Moment hierarchy for the spin-1/2 XXZ model on the Shastry–Sutherland lattice with the diagonals of its squares, J = (1, 1, 1), Δ = 2

Spins 1/2 with Pauli matrices X, Y, Z sit on the infinite Shastry–Sutherland lattice with the diagonals of its squares. Its 2D cell has four sites (A1 to A4), and A3(0,−1) is A3 shifted by (0,−1) cells. Each cell's 14 bonds form three symmetry classes:
class 1, J₁ = 1: A1–A3, A1–A3(0,−1), A1–A4, A1–A4(−1,0), A2–A3, A2–A3(1,0), A2–A4, A2–A4(0,1) (making a connected net)
class 2, J₂ = 1: A1–A2(−1,0), A3–A4(0,1) (making dimers)
class 3, J₃ = 1: A1–A2, A1–A2(−1,−1), A3–A4, A3–A4(−1,1) (diagonals, making chains)
H = Σ J (XᵢXⱼ + YᵢYⱼ + Δ ZᵢZⱼ) counts each bond once, with Δ = 2. Bound the ground-state energy per site, e.

Bounds and proved ranges are rounded outwards (lower ends down, upper ends up). Gaps and percentages come from the printed numbers.

Let t₁, t₂, t₃ be the means of ⟨XX + YY⟩ over each class and z₁, z₂, z₃ those of ⟨ZZ⟩ over each class. Then e = 2t₁ + 0.5 t₂ + t₃ + 4z₁ + z₂ + 2z₃. Averaged over spin rotations about z, a bond has ⟨XX⟩ = ⟨YY⟩ = t/2. One bond splits into blocks with ZZ = −1 and 1, with levels −4, 0, 2. Term by term, e ≥ −(7/2) × 4 = −14.0000.

Any state bounds e from above. These repeat a unit along the given cell vectors, perhaps with commuting or disjoint gates on top, so that interval arithmetic can evaluate them on the infinite lattice.
optimized unit | repeated by | e ≤
four unentangled spins | (1,0) (0,1) | −3 + 10⁻⁶
four spins with 14 commuting gates exp(−iθSᶻSᶻ), one a bond, in local axes | (1,0) (0,1) | −3.4408
one 16-site cluster | (2,−2) (1,1) | −3.3450
one 16-site cluster joined by three 4-site gates | (2,0) (0,2) | −3.4592

The matrix ⟨P†Q⟩ over any list of operators is positive semidefinite in every state. A ground state averaged over symmetries keeps its energy, so entries can be equated under translations and 8 point operations, and many vanish or coincide by spin symmetries and time reversal. Optimizing over the remaining entries, or moments, is a semidefinite program, whose dual certificate is verified in interval arithmetic. The list is centred on A1, with 1 included, and reach is the sum of an operator's sites' distances from the centre, in bonds. For example, with A1, A3, A2(−1,0), A2 as sites 0 to 3, the matrix's real part includes
P \ Q | X₀ | X₁ | X₂ | iZ₀Y₂ | iZ₀Y₃
X₀ | 1 | (1/2)t₁ | (1/2)t₂ | (1/2)t₂ | (1/2)t₃
X₁ | (1/2)t₁ | 1 | (1/2)t₁ | 0 | 0
X₂ | (1/2)t₂ | (1/2)t₁ | 1 | −z₂ | 0
iZ₀Y₂ | (1/2)t₂ | 0 | −z₂ | 1 | ⟨Y₂Y₃⟩
iZ₀Y₃ | (1/2)t₃ | 0 | 0 | ⟨Y₂Y₃⟩ | 1

rung | operators added (how many) | moments | e ≥ | relative gap to −3.4592 | seconds
1 | X, Y, Z to reach 1 (24); H's own bond strings to reach 1 (21) | 16 | −4.0180 | 16% | <0.1
2 | X, Y, Z to reach 2 (69); H's own bond strings to reach 2 (48) | 182 | −4.0180 | 16% | <0.1
3 | other Pauli strings on bonds to reach 2 (96) | 311 | −3.7205 | 7.6% | 0.1
4 | products of spins two steps apart to reach 2 (243) | 1387 | −3.6836 | 6.5% | 1
5 | three-spin products to reach 2 (567) | 1387 | −3.6729 | 6.2% | 2
6 | H's own bond strings to reach 3 (120); other Pauli strings on bonds to reach 4 (354) | 4020 | −3.6028 | 4.2% | 23
Three-spin products live on connected triples.

Starting from rung 5's −3.6729, each group of operators is either dropped or extended by one shell, and the extensions' gains were used to choose rung 6:
operators | e ≥ if dropped | next reach (how many) | moments | e ≥ if extended
X, Y, Z | −3.6729 | not run | – | –
H's own bond strings | −3.6729 | 3 (120) | 2156 | −3.6504
other Pauli strings on bonds | −3.6729 | 3 (240) | 2309 | −3.6095
products of spins two steps apart | −3.7056 | not run | – | –
three-spin products | −3.6836 | not run | – | –
Dropping products of spins two steps apart costs most, 0.0327 or 15% of that rung's gap. Of the extensions that were run, that of other Pauli strings on bonds gains most, 0.0634 or 30% of that rung's gap. Adding other Pauli strings on bonds gained 0.2975 at first, but none of that is lost by dropping them now.

Rung 6 raises the −14.0000 found by hand to −3.6028, with a separate certificate that isn't printed. So −3.6028 ≤ e ≤ −3.4592, which is 0.4592 to 0.6028 below the unentangled state's −3. Diagonalizing 16 sites with periods (2,0) (0,2) gives an uncertified −3.5649. Minimizing and maximizing a mean under rung 5 and e ≤ −3.4592 bounds it too.
symmetry-averaged mean | rung 6, uncertified | best trial state | proved range
t₁ | −0.165 | −0.132 | −0.469 to 0.027
t₂ | −0.561 | −0.366 | −1.280 to 0.145
t₃ | −0.543 | −0.373 | not run
z₁ | −0.045 | −0.016 | not run
z₂ | −0.762 | −0.860 | not run
z₃ | −0.752 | −0.857 | −0.952 to −0.264
XX on A1–A2(0,−1) (2 steps) | −0.004 | not run | −0.348 to 0.350
XX on A1–A1(1,0) (2 steps) | 0.060 | not run | −0.092 to 0.283
XX on A1–A1(1,−1) (3 steps) | −0.012 | not run | −0.546 to 0.526
XX on A1–A2(−2,0) (3 steps) | −0.049 | not run | not run
XX on A1–A3(−2,0) (4 steps) | 0.062 | not run | not run

At other values of Δ, rung 5 and a state with commuting gates, its repeating unit and angles chosen afresh for each row, give these bounds, beside some of the rung's uncertified means:
Δ | e ≥ | e ≤ | relative gap | z₁ | z₂ | z₃ | XX on A1–A2(0,−1)
0.5 | −2.2211 | −1.9279 | 15% | −0.08 | −0.34 | −0.33 | −0.25
1 | −2.5947 | −2.1580 | 20% | −0.09 | −0.47 | −0.44 | −0.13
1.5 | −3.0908 | −2.7785 | 11% | −0.07 | −0.65 | −0.62 | −0.03
2.5 | −4.3045 | −4.1275 | 4.3% | −0.04 | −0.82 | −0.81 | 0.01
3 | −4.9679 | −4.8297 | 2.9% | −0.03 | −0.86 | −0.86 | 0.01
4 | −6.3522 | −6.2626 | 1.4% | −0.02 | −0.92 | −0.92 | 0.01